Saturation field of competing exchange on the bilayer triangular lattice, J = (1, −3)

Spins 1/2 sit on the infinite bilayer triangular lattice. Its 2D cell has two sites (A1, A2), and A1(1,0) is A1 shifted by (1,0) cells. Each cell's seven bonds form two symmetry classes:
class 1, J₁ = 1: A1–A1(1,0), A1–A1(0,1), A1–A1(1,−1), A2–A2(1,0), A2–A2(0,1), A2–A2(1,−1) (in a layer, making separate nets)
class 2, J₂ = −3: A1–A2 (rungs, making dimers)
H = Σ J Sᵢ·Sⱼ − h Σ Sᶻᵢ counts each bond once, with ħ = 1. Bound h*, the least h at which the fully polarized state is a ground state.

Bounds are rounded outwards (lower ones down, upper ones up), and a tiny safety margin can shift even round values. Gaps come from the printed bounds.

Let p₁, p₂ average the singlet projector Π = 1/4 − S·S by class, and n average ν = 1/2 − Sᶻ. A cell's energy exceeds the polarized state's by −6p₁ + 3p₂ + 2hn. Since 0 ≤ Πᵢⱼ ≤ νᵢ + νⱼ, and the antiferromagnetic couplings sum to 6 at A1, h* ≤ 6.

Give a magnon, or one flipped spin, the amplitudes u = 1, 1 on A1, A2, changing sign with each step along the second axis. A bond's Π is then (Δu)²/2, and by class Σ(Δu)² is 4 × 2² = 16 and 0. So h* ≥ 16/(2 × 2) = 4.

This optimized state lies below the polarized one for h under its entry, by interval arithmetic.
state | h* ≥
one magnon, with Bloch phases (120°, −120°) per cell | 4.500
A search for compact bound states of two, three or four magnons found none that beats one magnon.

Spread the coefficients of −6p₁ + 3p₂ + 2hn over a cluster to make an operator W, perhaps with added terms whose weights cancel over equivalent places. If W ≥ 0, then summing its symmetry copies shows that no state lies below the polarized one, so h* ≤ h. Here is one of 6 clusters tried with tuned weights, the best trade-off of bound and simplicity in its size range:
I, a class-1 triangle with one of its twelve neighbours: A1, A1(1,0), A1(0,1), A2(1,0)
The table has the best h at which a search by Newton's method certified each, to 0.001, with the number of free weights in brackets.
cluster | sites | equal weights | tuned weights | added pair terms | added three-site terms | gap relative to 4.500 | seconds
I | 4 | 6.001 | 4.501 (3) | 4.501 (5) | 4.501 (6) | 0.022% | 0.2

At h = 4.51, number the sites of I from 1 to 4 and share out these weights evenly:
Π, class 1, total −6: −4 over 1–2, 2–3; −2 over 1–3
Π, class 2, total 3: 3 over 2–4
ν, total 9.02: 6.02 over 1, 3; 3 over 2; 0 over 4
With 1 to 4 flipped spins, W's lowest levels are 0.0020, 0.29, 3.0, 9.0. Interval Cholesky factorization proves W ≥ 0.0019 outside the polarized state, where it vanishes, so h* ≤ 4.51. The table's 4.501 comes from a separate certificate at that h, with the weights tuned to seven decimals.

The best upper bound is the table's entry for I with tuned weights, whose certificate isn't printed. So 4.500 ≤ h* ≤ 4.501. The two sides are only 0.001 apart.